Onsager's bound for 75 ions in a round harmonic trap

75 classical point ions move in three dimensions: 50 of kind A (charge q = 1, stiffness s = 1) and 25 of kind B (charge q = 1, stiffness s = 6). A pair at distance r has the energy qq′/r, and the trap gives each particle qsρ²/2, where ρ is its distance from the centre. A charge 10 of the same sign is fixed at the centre. Enclose the lowest energy E₀.

Bounds are rounded outwards (lower ones down, upper ones up). Percentage gaps come from the printed bounds.

Onsager's idea is to smear each charge over a ball of radius a. By Newton's theorem that can only lower the repulsions, and it adds the self-energy 3q²/(5a). The result is a charged fluid, whose energy is convex in its density, so it can't lie below the fluid's equilibrium.

The fluid. A layer that encloses the charge y balances at ρ³ = y/s, and adds (3/2)(sy²)^(1/3) per unit charge, whose integral is 0.9(sy⁵)^(1/3). Stiffer kinds lie inside, with empty gaps between them.
kind | y | ρ | energy
B | 10 to 35 | 1.186 to 1.8 | 536.54
A | 35 to 85 | 3.271 to 4.397 | 1141.86
The total is 1678.40.

Smearing also raises a particle's trap energy by (3/10)qsa². The two costs are least at a³ = q/s, when the ball has the fluid's density, and then total 0.9q²/a. The table uses the unrounded a.
kind | a | cost each | cost in all
A | 1 | 0.9 | 45.00
B | 0.5503 | 1.63541 | 40.89
Subtracting 85.89 gives E₀ ≥ 1592.51.

The best of 238 numerical descents gives 1592.51 ≤ E₀ ≤ 1597.07. Its particles lie at these ρ:
kind | fluid | crystal | 2a | median distance to the nearest particle of any kind
A | 3.27–4.40 | 50 at 3.83 | 2.00 | 1.93
B | 1.19–1.80 | 25 at 1.49 | 1.10 | 1.04

Overlapping balls account for under 0.1% of the gap (uncertified, from unrounded values): 72 AA pairs within 2.00, the closest at 1.90 (under 0.1%) and 39 BB pairs within 1.10, the closest at 1.00 (under 0.1%). The rest is the smeared crystal's energy above the fluid's. Relative to the correlation energy, 81.33, by which the crystal undercuts the 1678.40 of the fluid, the gap is 5.6%. Other shapes, each at its best size, do no better:
smearing | lower bound | gap
hollow spheres | 1588.23 | 11%
Gaussian clouds | 1589.60 | 9.2%
balls of one radius, 0.721 | 1584.8 | 15%

By the virial theorem the trap holds a third of E₀, so in any ground state its energy is between 530.83 and 532.36.